Envelope bounds from Coulomb and oscillator tangents

(a) A particle in three dimensions has H = −∇² + V with V = 2r^(3/2) − 2/√r (ħ²/2m = 1). E(n, ℓ) is the level with n radial nodes and angular momentum ℓ. Enclose E(0, 1), E(0, 2) and E(2, 1).
(b) As in (a), with V = 4r^(3/2) − 2/√r.
(c) As in (a), with V = 8r^(3/2) − 2/√r.

Bounds are rounded outwards (lower ones down, upper ones up). Percentage gaps come from the rounded numbers as printed.

(a) Here V′ = 3√r + 1/r^(3/2), and
  (r²V′)′ = 15r^(3/2)/2 + 1/(2√r) ≥ 0
  (V′/r)′ = −3/(2r^(3/2)) − 5/(2r^(7/2)) ≤ 0
So V is convex in −1/r and concave in r². It lies above each tangent A − Z/r, with levels A − Z²/(2n + 2ℓ + 2)², and below each tangent B + ω²r², with levels B + ω(4n + 2ℓ + 3).

E(0, 1). The best Coulomb contact solves r³V′ = 8, near r = 1.25. At r = 81/64, Z = r²V′ = 214011/32768 and A = V + rV′ = 28709/4608, so E ≥ 28709/4608 − (214011/131072)² > 3.56. For the oscillator r³V′ = 25/2 near 1.44. At r = 25/16, ω² = V′/(2r) = 4262/3125 and B = V − rV′/2 = −131/128, so E ≤ −131/128 + 5√(4262/3125) < 4.82.

E(0, 2). The best Coulomb contact solves r³V′ = 18, near r = 1.61. At r = 25/16, Z = r²V′ = 10655/1024 and A = V + rV′ = 2869/320, so E ≥ 2869/320 − (10655/6144)² > 5.95. For the oscillator r³V′ = 49/2 near 1.77. At r = 16/9, ω² = V′/(2r) = 2547/2048 and B = V − rV′/2 = −149/216, so E ≤ −149/216 + 7√(2547/2048) < 7.12.

E(2, 1). The best Coulomb contact solves r³V′ = 32, near r = 1.92. At r = 16/9, Z = r²V′ = 1132/81 and A = V + rV′ = 1199/108, so E ≥ 1199/108 − (283/162)² = 52817/6561 > 8.05. For the oscillator r³V′ = 169/2 near 2.56. At r = 25/9, ω² = V′/(2r) = 2934/3125 and B = V − rV′/2 = 22/27, so E ≤ 22/27 + 13√(2934/3125) < 13.42.

The bounds, and their gap as a share of the state's kinetic energy, are
level | lower | upper | numerical (uncertified) | kinetic energy (uncertified) | gap
E(0, 1) | 3.56 | 4.82 | 4.550 | 2.97 | 42%
E(0, 2) | 5.95 | 7.12 | 6.913 | 3.86 | 30%
E(2, 1) | 8.05 | 13.42 | 12.681 | 6.28 | 86%

(b) Here V′ = 6√r + 1/r^(3/2), and
  (r²V′)′ = 15r^(3/2) + 1/(2√r) ≥ 0
  (V′/r)′ = −3/r^(3/2) − 5/(2r^(7/2)) ≤ 0
So V is convex in −1/r and concave in r².

E(0, 1). The best Coulomb contact solves r³V′ = 8, near r = 1.04. At r = 1, Z = r²V′ = 7 and A = V + rV′ = 9, so E ≥ 9 − (7/4)² = 95/16 > 5.93. For the oscillator r³V′ = 25/2 near 1.20. At r = 81/64, ω² = V′/(2r) = 173848/59049 and B = V − rV′/2 = −3679/4608, so E ≤ −3679/4608 + 5√(173848/59049) < 7.79.

E(0, 2). The best Coulomb contact solves r³V′ = 18, near r = 1.33. At r = 49/36, Z = r²V′ = 18319/1296 and A = V + rV′ = 11357/756, so E ≥ 11357/756 − (18319/7776)² > 9.47. For the oscillator r³V′ = 49/2 near 1.46. At r = 25/16, ω² = V′/(2r) = 8012/3125 and B = V − rV′/2 = −3/64, so E ≤ −3/64 + 7√(8012/3125) < 11.17.

E(2, 1). The best Coulomb contact solves r³V′ = 32, near r = 1.58. At r = 25/16, Z = r²V′ = 10015/512 and A = V + rV′ = 2997/160, so E ≥ 2997/160 − (10015/4096)² > 12.75. For the oscillator r³V′ = 169/2 near 2.11. At r = 9/4, ω² = V′/(2r) = 502/243 and B = V − rV′/2 = 41/24, so E ≤ 41/24 + 13√(502/243) < 20.40.

The bounds, and their gap as a share of the state's kinetic energy, are
level | lower | upper | numerical (uncertified) | kinetic energy (uncertified) | gap
E(0, 1) | 5.93 | 7.79 | 7.442 | 4.31 | 43%
E(0, 2) | 9.47 | 11.17 | 10.874 | 5.65 | 30%
E(2, 1) | 12.75 | 20.40 | 19.406 | 9.24 | 83%

(c) Here V′ = 12√r + 1/r^(3/2), and
  (r²V′)′ = 30r^(3/2) + 1/(2√r) ≥ 0
  (V′/r)′ = −6/r^(3/2) − 5/(2r^(7/2)) ≤ 0
So V is convex in −1/r and concave in r².

E(0, 1). The best Coulomb contact solves r³V′ = 8, near r = 0.864. At r = 121/144, Z = r²V′ = 180059/20736 and A = V + rV′ = 68021/4752, so E ≥ 68021/4752 − (180059/82944)² > 9.6. For the oscillator r³V′ = 25/2 near 0.988. At r = 1, ω² = V′/(2r) = 13/2 and B = V − rV′/2 = −1/2, so E ≤ −1/2 + 5√(13/2) = 5√26/2 − 1/2 < 12.3.

E(0, 2). The best Coulomb contact solves r³V′ = 18, near r = 1.10. At r = 289/256, Z = r²V′ = 4538099/262144 and A = V + rV′ = 401221/17408, so E ≥ 401221/17408 − (4538099/1572864)² > 14.7. For the oscillator r³V′ = 49/2 near 1.21. At r = 81/64, ω² = V′/(2r) = 331312/59049 and B = V − rV′/2 = 1441/2304, so E ≤ 1441/2304 + 7√(331312/59049) < 17.3.

E(2, 1). The best Coulomb contact solves r³V′ = 32, near r = 1.31. At r = 49/36, Z = r²V′ = 17563/648 and A = V + rV′ = 11681/378, so E ≥ 11681/378 − (17563/5184)² > 19.4. For the oscillator r³V′ = 169/2 near 1.73. At r = 16/9, ω² = V′/(2r) = 9459/2048 and B = V − rV′/2 = 619/216, so E ≤ 619/216 + 13√(9459/2048) < 30.9.

The bounds, and their gap as a share of the state's kinetic energy, are
level | lower | upper | numerical (uncertified) | kinetic energy (uncertified) | gap
E(0, 1) | 9.6 | 12.3 | 11.81 | 6.29 | 43%
E(0, 2) | 14.7 | 17.3 | 16.82 | 8.30 | 31%
E(2, 1) | 19.4 | 30.9 | 29.46 | 13.6 | 85%